A sum of squares for a Heisenberg magnet on a graph of six sites and nine bonds

Site i has spin sᵢ and spin vector Sᵢ (ħ = 1). Enclose the lowest eigenvalue E₀ of
  (a) H = S₁·S₂ + S₁·S₃ + S₂·S₃ + S₂·S₄ + S₂·S₅ + S₂·S₆ + S₃·S₄ + S₃·S₅ + S₃·S₆, with all spins 1/2
  (b) H = 3S₁·S₂ + 3S₁·S₃ + 5S₂·S₃ + 3S₂·S₄ + 3S₂·S₅ + 4S₂·S₆ + 3S₃·S₄ + 3S₃·S₅ + 5S₃·S₆, with all spins 1/2

Bounds are rounded outwards (lower ones down, upper ones up). Percentages come from the rounded numbers as printed.

(a) The aim is to write the energy as a constant plus squares A†A, whose means cannot be negative. Write [i j] for 4Sᵢ·Sⱼ. For spins ½, [i j]² = 3 − 2[i j] and [i j][j k] + [j k][i j] = 2[i k]. H is unchanged by the site permutations (1 4 5 6), (1 4) and (2 3). Average the ground state over the group that these generate, and write ≃ between operators that then have equal means. Let K = 4H ≃ 8[1 2] + [2 3], and take
  A₁ = 4 + [1 2] + 2[2 3] + [2 4] + [2 5] + [2 6]
    A₁² = 40 + 6[1 2] + 8[2 3] + 6[2 4] + 6[2 5] + 6[2 6] + 4[1 3] + 2[1 4] + 2[1 5] + 2[1 6] + 4[3 4] + 4[3 5] + 4[3 6] + 2[4 5] + 2[4 6] + 2[5 6] ≃ 40 + 40[1 2] + 8[2 3] + 12[1 4]
Let W = A₁², and compare it with the energy term by term:
operator | coefficient in W | in 5K
[1 2] | 40 | 40
[2 3] | 8 | 5
[1 4] | 12 | 0
1 | 40 | 0
So 5K ≃ W − 40 − 3[2 3] − 12[1 4]. As ⟨W⟩ ≥ 0 and each bracket is −3 or 1, 4E₀ ≥ (−40 − 3 − 12)/5 = −11.

For an upper bound, take the state with
  S₁ + S₄ + S₅ + S₆ (spin 2) and S₂ + S₃ (spin 1) coupled to spin 1 up, with scalar product −3 and ⟨S₁ᶻ⟩ = ⟨S₄ᶻ⟩ = ⟨S₅ᶻ⟩ = ⟨S₆ᶻ⟩ = 3/8, ⟨S₂ᶻ⟩ = ⟨S₃ᶻ⟩ = −1/4
In a group of sites at its largest spin p, Sᵢ acts as sᵢ/p times the group's spin, and an inner bond gives sᵢsⱼ. The moments follow from a rule: if spins p and q are coupled to total spin S with Sᶻ = S, the first has the mean z component [S(S+1) + p(p+1) − q(q+1)]/(2S + 2). This gives ⟨H⟩ = −3/8 − 3/8 + 1/4 − 3/8 − 3/8 − 3/8 − 3/8 − 3/8 − 3/8 = −11/4 = −2.75. The bounds meet, so E₀ = −11/4 = −2.75.

(b) H is unchanged by the site permutations (1 4 5) and (1 4). Average the ground state over the group that these generate, and write ≃ between operators that then have equal means. Let K = 4H ≃ 9[1 2] + 9[1 3] + 5[2 3] + 4[2 6] + 5[3 6], and take
  A₁ = 7 + 2[1 3] + 2[2 3] + [3 4] + [3 5] + 2[3 6]
    A₁² = 91 + 20[1 3] + 20[2 3] + 12[3 4] + 12[3 5] + 20[3 6] + 8[1 2] + 4[1 4] + 4[1 5] + 8[1 6] + 4[2 4] + 4[2 5] + 8[2 6] + 2[4 5] + 4[4 6] + 4[5 6] ≃ 91 + 44[1 3] + 20[2 3] + 20[3 6] + 16[1 2] + 10[1 4] + 16[1 6] + 8[2 6]
  A₂ = 9 + 2[1 2] + 4[2 3] + 2[2 4] + 2[2 5] + 3[2 6]
    A₂² = 192 + 28[1 2] + 40[2 3] + 28[2 4] + 28[2 5] + 36[2 6] + 16[1 3] + 8[1 4] + 8[1 5] + 12[1 6] + 16[3 4] + 16[3 5] + 24[3 6] + 8[4 5] + 12[4 6] + 12[5 6] ≃ 192 + 84[1 2] + 40[2 3] + 36[2 6] + 48[1 3] + 24[1 4] + 36[1 6] + 24[3 6]
  A₃ = 7 − 3[1 6] + [3 6] − 3[5 6]
    A₃² = 106 − 60[1 6] + 12[3 6] − 60[5 6] − 6[1 3] + 18[1 5] − 6[3 5] ≃ 106 − 120[1 6] + 12[3 6] − 12[1 3] + 18[1 4]
Let W = 3A₁² + 2A₂² + A₃²:
operator | in W | in 24K
[1 2] | 3·16 + 2·84 = 216 | 216
[1 3] | 3·44 + 2·48 − 12 = 216 | 216
[2 3] | 3·20 + 2·40 = 140 | 120
[2 6] | 3·8 + 2·36 = 96 | 96
[3 6] | 3·20 + 2·24 + 12 = 120 | 120
[1 4] | 3·10 + 2·24 + 18 = 96 | 0
[1 6] | 3·16 + 2·36 − 120 = 0 | 0
1 | 3·91 + 2·192 + 106 = 763 | 0
So 24K ≃ W − 763 − 20[2 3] − 96[1 4]. Thus 4E₀ ≥ (−763 − 20 − 96)/24 = −293/8 = −36.625.

For an upper bound, take the state with
  S₁ + S₄ + S₅ + S₆ (spin 2) and S₂ + S₃ (spin 1) coupled to spin 1 up, with scalar product −3 and ⟨S₁ᶻ⟩ = ⟨S₄ᶻ⟩ = ⟨S₅ᶻ⟩ = ⟨S₆ᶻ⟩ = 3/8, ⟨S₂ᶻ⟩ = ⟨S₃ᶻ⟩ = −1/4
This gives ⟨H⟩ = 3·(−3/8) + 3·(−3/8) + 5·(1/4) + 3·(−3/8) + 3·(−3/8) + 4·(−3/8) + 3·(−3/8) + 3·(−3/8) + 5·(−3/8) = −71/8 = −8.875.

Hence −9.1563 ≤ E₀ ≤ −8.875, a gap of 3.2% of the trial energy's depth below the spectrum's mean (at 0). Numerically (uncertified) E₀ ≈ −9.0000, so the lower bound has 56% of the slack.